Glauber dynamics of the Ising ferromagnet in a field on the square lattice

Every site of the square lattice (each site has 4 neighbours) has a spin + or −. A configuration's weight has a factor 5/3 per bond with equal spins and 3 per +. At rate 1 each site is redrawn given the rest. Bound the generator's least nonzero decay rate Δ, for all large periodic systems whose sides are multiples of 6 cells.

All bounds and ranges are rounded outwards (lower limits down, upper ones up). The percentage width comes from the printed bounds.

Dobrushin's bound. A one-site difference between two coupled copies heals at rate 1. It spreads to a neighbour no faster than its influence, the total variation by which it changes that neighbour's law. So Δ ≥ 1 − Σ influence. Throughout, outside neighbours are treated as independent, even if shared or adjacent, which only adds cases. A site's law, as one neighbour (the partner) changes, with one row for each value of its odds:
other neighbours | odds +:− without the partner | P(+) if the partner is +, − | influence
+++ | 125:9 | 625/652, 25/28 | 75/1141
++− | 5:1 | 25/28, 3/4 | 1/7
+−− | 9:5 | 3/4, 27/52 | 3/13
−−− | 81:125 | 27/52, 243/868 | 675/2821
With the largest influences rounded up, 1 − (4·0.2393) gives Δ ≥ 0.0428.

Pairs. Minus the generator is a sum H of projectors hₓ = 1 − (conditional average over site x), which commute unless adjacent, so H² ≥ H + Σ{h,h′} over bonds. Also {h,h′} ≥ −c(h + h′), with c the two sites' maximal correlation given the rest. The largest distinct values:
their odds without each other | joint weights | c²
81:125, 81:125 | [[6561,6075], [6075,15625]] | 0.05725
So the largest c equals the largest influence, and this gains nothing on Dobrushin.

The coefficient of h may depend on the other sites, which h leaves alone. An exact check shows {h,h′} + ah + a′h′ ≥ 0 with these a, listed by the site's odds without its partner, for partner +, −:
125:9 → 0.19, −0.01; 5:1 → 0.25, 0.04; 9:5 → 0.33, 0.11; 81:125 → 0.4, 0.19
Over its bonds, a site's a add up to 4·0.19 = 0.76 amid ++++; −0.01 + 3·0.25 = 0.74 amid +++−; 2·0.04 + 2·0.33 = 0.74 amid ++−−; 3·0.11 + 0.4 = 0.73 amid +−−−; 4·0.19 = 0.76 amid −−−−. The largest possible sum is 0.76, so Δ ≥ 0.24.

Clusters. A semidefinite program shares the products in H² among the bonds and the connected sets of k sites, so that each set's Σb{h,h′} + Σah is ≥ 0 for every boundary. Then Δ ≥ 1 − Σa, summed over the sets that contain a site.
k | shapes | boundary cases | Δ ≥ (each a constant) | Δ ≥ (each a depends on the neighbours) | unknowns in the latter | seconds
2 | 1 | 10 | 0.0428 | 0.278 | 8 | 0.01
3 | 1 | 40 | 0.0497 | 0.359 | 27 | 0.05
4 | 3 | 149 | 0.0879 | 0.452 | 61 | 0.9
5 | 4 | 663 | 0.146 | 0.545 | 153 | 29
Without the positive products of non-neighbours, k = 5 gives 0.324.

Upper bound. Δ ≤ ⟨H²⟩/⟨H⟩ for any test function. Take Σεₓuₓ, with u = 1, −1 on +, − and ε of one sign. With dₓ = hₓuₓ, the ratio is 1 + 2Σ_bonds Re(ε*ε′)⟨dd′⟩/Σ_sites |ε|²⟨d²⟩. Each average lies between its extremes over all boundary conditions of a surrounding patch:
patch | ⟨d²⟩ | ⟨dd′⟩ | Δ ≤
8 sites (0.01 s) | 0.206 to 0.503 | −0.0968 to −0.0161 | 0.872
10 sites (0.01 s) | 0.208 to 0.402 | −0.0681 to −0.0164 | 0.837
14 sites (0.03 s) | 0.212 to 0.322 | −0.0397 to −0.0169 | 0.791
20 sites (0.4 s) | 0.213 to 0.251 | −0.0267 to −0.0172 | 0.726
Per cell, the last is 1 + (−4·0.0172)/(0.251). So 0.545 ≤ Δ ≤ 0.726, a width of 25% of the upper bound.